Bounds on the charge gap of a C₉H₇ radical with two pentagons in the Hubbard model

The molecule is C₉H₇, with the SMILES [CH2]C1=CC2=CC=CC2=C1. Its nine carbons, numbered in that order, have one π orbital each, and the 10 bonds are 1–2–…–9, 2–9 and 4–8. The Hamiltonian is H = −t Σ hᵢⱼ + U Σ nᵢ↑nᵢ↓, where hᵢⱼ = Σσ (c†ᵢσ cⱼσ + h.c.) hops along a bond. Here t = 1 and U = 1.5, so energies are in units of t.

E(N) is the lowest energy of this finite lattice model with N π electrons and any spin. We bound Δ = E(10) + E(8) − 2E(9), the model's ionization energy less its electron affinity.

Bounds are rounded outwards (lower ones down, upper ones up). Differences and percentages come from the printed numbers.

The Hückel levels are −2.382, −1.601, −1, −0.740, 0, 0.236, 1.545, 1.942 and 2, so nine free electrons leave an open shell, with one in the orbital at 0. Atom by atom, the frontier orbital is (0, 0, 0.50, 0, −0.50, 0, 0.50, 0, −0.50) at 0.

energy | N = 8 | N = 9 | N = 10 | second difference
free electrons | −11.446 | −11.446 | −11.446 | 0.000
least interaction energy | 0 | 0 | 1.5 | 1.5
best determinant found (upper bounds) | −8.719 | −8.159 | −7.356 | 0.243
Lanczos vector (upper bounds) | −9.062 | −8.482 | −7.591 | 0.311

The Lanczos vectors have spins 0, 1/2 and 1. To prove Δ > 0, lower bounds on E(8) and E(10) must add up to more than 2×(−8.482) = −16.964. For each N we minimize ⟨H⟩ over moments for which ⟨A†B⟩ is a positive semidefinite matrix and ⟨A†(Σnᵢ − N)⟩ = 0, averaging over the symmetry (3↔9, 4↔8, 5↔7), and verify the dual solution in interval arithmetic. For N = 9 every multiplet has a member with total Sᶻ = ½, so that is fixed too. Rung 0 draws A and B from 1, cᵢσ, nᵢ, nᵢ↑nᵢ↓, cᵢ↑cᵢ↓ and the spins Sᵢ, and each later rung adds a family, all together with adjoints, spin-rotated images and i ↔ j.

rung | added | most moments | seconds | E(8) ≥ | E(9) ≥ | E(10) ≥ | Δ ≥ | Δ ≤
0 | – | 282 | 0.3 | −11.420 | −11.338 | −9.848 | −4.304 | 6.023
1 | nᵢ↓cᵢ↑ on the 9 atoms | 402 | 0.3 | −9.381 | −8.870 | −8.104 | −0.521 | 1.087
2 | Sᶻᵢcⱼ↑ + S⁻ᵢcⱼ↓ on the 10 bonds | 882 | 1.7 | −9.213 | −8.658 | −7.827 | −0.076 | 0.663
3 | Sᶻᵢcₖ↑ + S⁻ᵢcₖ↓ on the 14 pairs i, k two bonds apart | 2098 | 14 | −9.139 | −8.581 | −7.729 | 0.096 | 0.509
4 | c†ⱼ↓cᵢ↑cᵢ↓ on the 10 bonds | 3165 | 27 | −9.134 | −8.574 | −7.722 | 0.108 | 0.495
5 | c†ᵢσ cⱼσ′ and cᵢσ cⱼσ′ on the 10 bonds | 3675 | 52 | −9.125 | −8.566 | −7.714 | 0.125 | 0.479

Rung 3 is the first to prove Δ > 0. By the last, nine electrons are favoured over both 8 and 10 for every chemical potential between −8.482 + 9.125 = 0.643 and −7.714 + 8.482 = 0.768. The last brackets on the three energies are 0.063, 0.084 and 0.123 wide, which makes that on Δ 0.354 wide, or 114% of the trial states' |Δ|.

Rung 3 gives these bounds when it is told less about the sector.

rung 3 with | E(8) ≥ | E(9) ≥ | E(10) ≥ | Δ ≥ | Δ ≤
no condition on Sᶻ | −9.139 | −8.617 | −7.729 | 0.096 | 0.581
only ⟨Σnᵢ⟩ = N | −9.139 | −8.617 | −7.729 | 0.096 | 0.581

These are some of the last rung's uncertified moments, with the symmetry-averaged trial states' in brackets.

moment | N = 8 | N = 9 | N = 10
⟨n₁⟩ | 0.824 (0.822) | 0.874 (0.839) | 1.082 (1.101)
⟨n₂⟩ | 0.961 (0.968) | 0.986 (0.983) | 1.081 (1.092)
⟨n₃⟩ | 0.800 (0.792) | 0.990 (0.991) | 1.102 (1.080)
⟨n₄⟩ | 0.984 (0.991) | 1.034 (1.035) | 1.142 (1.164)
⟨n₅⟩ | 0.840 (0.833) | 1.034 (1.047) | 1.111 (1.089)
⟨n₆⟩ | 0.966 (0.976) | 1.026 (1.030) | 1.127 (1.142)
Σ⟨nᵢ↑nᵢ↓⟩ | 1.263 (1.342) | 1.621 (1.717) | 2.153 (2.220)

For other values of U rung 3 gives:

U | E(8) | E(9) | E(10) | Δ ≥ | trial Δ | Δ ≤
1 | [−9.810, −9.773] | [−9.435, −9.385] | [−8.841, −8.753] | 0.119 | 0.244 | 0.344
2 | [−8.557, −8.430] | [−7.818, −7.668] | [−6.687, −6.512] | 0.092 | 0.394 | 0.694
4 | [−6.923, −6.568] | [−5.536, −5.263] | [−3.082, −2.744] | 0.521 | 1.214 | 1.760
8 | [−5.366, −4.774] | [−3.242, −3.011] | [2.554, 3.064] | 3.210 | 4.312 | 4.774
16 | [−4.256, −3.596] | [−1.683, −1.567] | [11.758, 12.304] | 10.636 | 11.842 | 12.074